Which solvable potential comes closest to the Hellmann pseudopotential?

In the continuum in three dimensions, H = −½∇² + V(r) in atomic units, with V(r) = −1/r + 20e^(−r)/r. With n radial nodes, bound the levels (n = 1, ℓ = 2), (n = 2, ℓ = 1), (n = 0, ℓ = 4) and (n = 3, ℓ = 0) by pointwise comparison with solvable potentials. Errors, in brackets, are relative to the binding energy.

Bounds are rounded outwards (lower ones down, upper ones up). Errors and the gap come from the printed numbers.

Let U be V plus the centrifugal term. If U − W ≥ c everywhere, min–max puts each level above c plus W's level, and U − W ≤ c puts it below. Each c is proved in interval arithmetic, for rounded parameters. Only some of the forms tried are listed. On each side the last is the best, leaving aside any that barely improves on a simpler one. Errors are measured from the middle of the node count's interval.

For n = 1, ℓ = 2, U = −1/r + 20e^(−r)/r + 3/r², and a validated node count gives −0.02923 < E < −0.02922.
- The Coulomb form, W = ½[s(s − 1)/r² − b/r], has the level ½[−b²/(2n + 2s)²]. With s = 3 and b = 2: W = 3/r² − 1/r and U − W ≥ 0, tightest at r = ∞. Adding ½[−(2/8)²] ≈ −0.03125 gives E ≥ −0.0313 (7.1%).
- From below, the search found no gain from moving s away from 3 in the Coulomb form.
- The pseudoharmonic form, W = ½[s(s − 1)/r² + b²r²], has the level ½[b(4n + 2s + 1)]. With s = 4.88 and b = 0.00449: W = 9.4672/r² + 0.00001008005r² and U − W ≤ −0.04516, tightest at r ≈ 40. Adding ½[0.00449·14.76] ≈ 0.03314 gives E ≤ −0.0120 (59%).
- Kratzer, with s = 5.23 and b = 3.37: W = 11.06145/r² − 1.685/r and U − W ≤ 0.01456, tightest at r ≈ 24. Adding ½[−(3.37/12.46)²] ≈ −0.03658 gives E ≤ −0.0220 (25%).
The gap is 32%. This is how far the two best curves lie from U:
r | 5.9 | 14 | 24 | 31 | 39
probability inside r | 2% | 15% | 53% | 86% | 98%
Coulomb, below | 0.0093 | 1×10⁻⁶ | 3×10⁻¹¹ | under 10⁻¹² | under 10⁻¹²
Kratzer, above | 0.1208 | 0.0068 | 0.00001 | 0.0009 | 0.0023

For n = 2, ℓ = 1, U = −1/r + 20e^(−r)/r + 1/r², and a validated node count gives −0.02430 < E < −0.02429.
- Coulomb, with s = 2 and b = 2: W = 1/r² − 1/r and U − W ≥ 0, tightest at r = ∞. Adding ½[−(2/8)²] ≈ −0.03125 gives E ≥ −0.0313 (29%).
- The Pöschl–Teller form, W = ½[α²s(s − 1)/sinh²(αr) − α²b(b + 1) sech²(αr)], has the level ½[−α²(b − s − 2n)²] if b > s + 2n. With α = 0.079, s = 2 and b = 6.85: W = 0.006241/sinh²(0.079r) − 0.16779708625 sech²(0.079r) and U − W ≥ −0.02694, tightest at r ≈ 5.0 and 28. Adding ½[−(0.079·0.85)²] ≈ −0.00225 gives E ≥ −0.0292 (20%).
- Pseudoharmonic, with s = 4.39 and b = 0.00212: W = 7.44105/r² + 0.0000022472r² and U − W ≤ −0.0264, tightest at r ≈ 0.89 and 64. Adding ½[0.00212·17.78] ≈ 0.01885 gives E ≤ −0.0075 (69%).
- Pöschl–Teller, with α = 0.019, s = 4.4 and b = 15.8: W = 0.00270028/sinh²(0.019r) − 0.04791192 sech²(0.019r) and U − W ≤ 0.00023, tightest at r ≈ 44 and ∞. Adding ½[−(0.019·7.4)²] ≈ −0.00988 gives E ≤ −0.0096 (60%).
- Kratzer, with s = 4.74 and b = 2.99: W = 8.8638/r² − 1.495/r and U − W ≤ 0.00779, tightest at r ≈ 32. Adding ½[−(2.99/13.48)²] ≈ −0.02460 gives E ≤ −0.0168 (31%).

For n = 0, ℓ = 4, U = −1/r + 20e^(−r)/r + 10/r², and a validated node count gives −0.01999725 < E < −0.01999724.
- Pöschl–Teller, with α = 0.039, s = 3.32 and b = 5.94: W = 0.0058576752/sinh²(0.039r) − 0.0313505478 sech²(0.039r) and U − W ≥ −0.014964, tightest at r ≈ 17 and 33. Adding ½[−(0.039·2.62)²] ≈ −0.005220 gives E ≥ −0.02019 (0.96%).
- Coulomb, with s = 5 and b = 2: W = 10/r² − 1/r and U − W ≥ 0, tightest at r = ∞. Adding ½[−(2/10)²] ≈ −0.02000000 gives E ≥ −0.0200000 (0.014%).
- Pöschl–Teller, with α = 0.031, s = 6.27 and b = 12.2: W = 0.01587711345/sinh²(0.031r) − 0.07737972 sech²(0.031r) and U − W ≤ 0.00003, tightest at r ≈ 29 and ∞. Adding ½[−(0.031·5.93)²] ≈ −0.01690 gives E ≤ −0.0168 (16%).
- Kratzer, with s = 6.52 and b = 3.2: W = 17.9952/r² − 1.6/r and U − W ≤ 0.01126, tightest at r ≈ 27. Adding ½[−(3.2/13.04)²] ≈ −0.03011 gives E ≤ −0.0188 (6.0%).

For n = 3, ℓ = 0, U = −1/r + 20e^(−r)/r, and a validated node count gives −0.01824 < E < −0.01823.
- Pöschl–Teller, with α = 0.07, s = 1 and b = 7.81: W = −0.168574945 sech²(0.07r) and U − W ≥ −0.0238, tightest at r ≈ 5.0 and 33. Adding ½[−(0.07·0.81)²] ≈ −0.00161 gives E ≥ −0.0255 (40%).
- Pöschl–Teller, with α = 0.012, s = 4.13 and b = 19.6: W = 0.0009307368/sinh²(0.012r) − 0.02907072 sech²(0.012r) and U − W ≤ 0.00008, tightest at r ≈ 68 and ∞. Adding ½[−(0.012·9.47)²] ≈ −0.00646 gives E ≤ −0.0063 (65%).
- Kratzer, with s = 4.47 and b = 2.77: W = 7.75545/r² − 1.385/r and U − W ≤ 0.00478, tightest at r ≈ 40. Adding ½[−(2.77/14.94)²] ≈ −0.01719 gives E ≤ −0.0124 (32%).

By these comparisons, the step from (n = 1, ℓ = 2) up to (n = 2, ℓ = 1) is between −0.008 and 0.015, which leaves their order open.